A particle in a wavy disc with the harmonics 2, 3 and 4

A hard wall follows (ρ cos t, ρ sin t), with ρ = 1 + 0.15 cos 2t + 0.05 cos 3t + 0.05 cos 4t. Bound the lowest eigenvalue λ of the continuum −∇² inside.

Bounds, including those on the sums u and v, are rounded outwards (lower ones down, upper ones up). Percentages come from the printed bounds.

The area is 1.01375π, so Faber–Krahn gives λ ≥ 5.704. In polar coordinates, these two sums solve −∇²ψ = k²ψ exactly, for k = 2.4 and 2.52:

u = J₀(2.4r) + 0.41 J₂(2.4r) cos 2θ + 0.33 J₃(2.4r) cos 3θ + 0.77 J₄(2.4r) cos 4θ
v = J₀(2.52r) − 0.12 J₁(2.52r) cos θ + 0.36 J₂(2.52r) cos 2θ + 0.22 J₃(2.52r) cos 3θ + 0.56 J₄(2.52r) cos 4θ

Along the part of the wall that symmetry doesn't repeat, with each term rounded to three decimals and left out if that gives zero:

t | r | u on the wall | v on the wall
0° | 1.250 | −0.260 + 0.199 + 0.102 + 0.102 = 0.143 | −0.307 − 0.034 + 0.175 + 0.074 + 0.085 = −0.007
15° | 1.190 | −0.208 + 0.171 + 0.066 + 0.044 = 0.073 | −0.260 − 0.039 + 0.152 + 0.048 + 0.037 = −0.062
30° | 1.050 | −0.058 + 0.092 − 0.029 = 0.005 | −0.118 − 0.048 + 0.084 − 0.025 = −0.107
45° | 0.915 | 0.113 − 0.038 − 0.036 = 0.039 | 0.053 − 0.046 − 0.028 − 0.031 = −0.052
60° | 0.850 | 0.201 − 0.074 − 0.045 − 0.014 = 0.068 | 0.143 − 0.034 − 0.069 − 0.034 − 0.012 = −0.006
75° | 0.860 | 0.187 − 0.130 − 0.032 + 0.015 = 0.040 | 0.129 − 0.017 − 0.121 − 0.024 + 0.013 = −0.020
90° | 0.900 | 0.133 − 0.159 + 0.034 = 0.008 | 0.073 − 0.147 + 0.030 = −0.044
105° | 0.930 | 0.092 − 0.143 + 0.039 + 0.019 = 0.007 | 0.032 + 0.017 − 0.131 + 0.029 + 0.017 = −0.036
120° | 0.950 | 0.066 − 0.084 + 0.058 − 0.021 = 0.019 | 0.006 + 0.031 − 0.077 + 0.043 − 0.018 = −0.015
135° | 0.985 | 0.021 + 0.045 − 0.047 = 0.019 | −0.040 + 0.043 + 0.033 − 0.040 = −0.004
150° | 1.050 | −0.058 + 0.092 − 0.029 = 0.005 | −0.118 + 0.048 + 0.084 − 0.025 = −0.011
165° | 1.120 | −0.137 + 0.166 − 0.059 + 0.036 = 0.006 | −0.194 + 0.047 + 0.149 − 0.043 + 0.031 = −0.010
180° | 1.150 | −0.168 + 0.195 − 0.088 + 0.078 = 0.017 | −0.224 + 0.045 + 0.174 − 0.064 + 0.067 = −0.002

A fine grid with a bound on the second derivative proves u ≥ 0.0024 and v ≤ −0.0019 on the whole wall. As v(0) = 1, a nodal domain of v lies inside, so λ ≤ 2.52² = 6.3504. If u were negative somewhere inside, that nodal domain would have the level 2.4², and so by Faber–Krahn an area of at least 1.004π. For r ≤ 0.15, |Jₘ(x)| ≤ (x/2)ᵐ/m! gives u ≥ J₀(0.36) − 0.007 > 0. The remaining area 0.99125π is too small. So u is positive, and by Barta λ ≥ 2.4² = 5.76. Linear programs for the coefficients, which must leave a margin for the gaps in the grid, give:

highest order | lower | upper | gap/upper | time
0 | 3.70 | 8.07 | 54% | 0.2 s
1 | 4.00 | 7.28 | 45% | 0.3 s
2 | 5.33 | 6.65 | 20% | 0.4 s
4 | 5.79 | 6.31 | 8.2% | 0.5 s
7 | 5.96 | 6.12 | 2.6% | 0.6 s
11 | 6.018 | 6.061 | 0.71% | 1.0 s
17 | 6.0349 | 6.0444 | 0.16% | 1.3 s

The best lower bound, 6.0349, beats Faber–Krahn by 5.8%.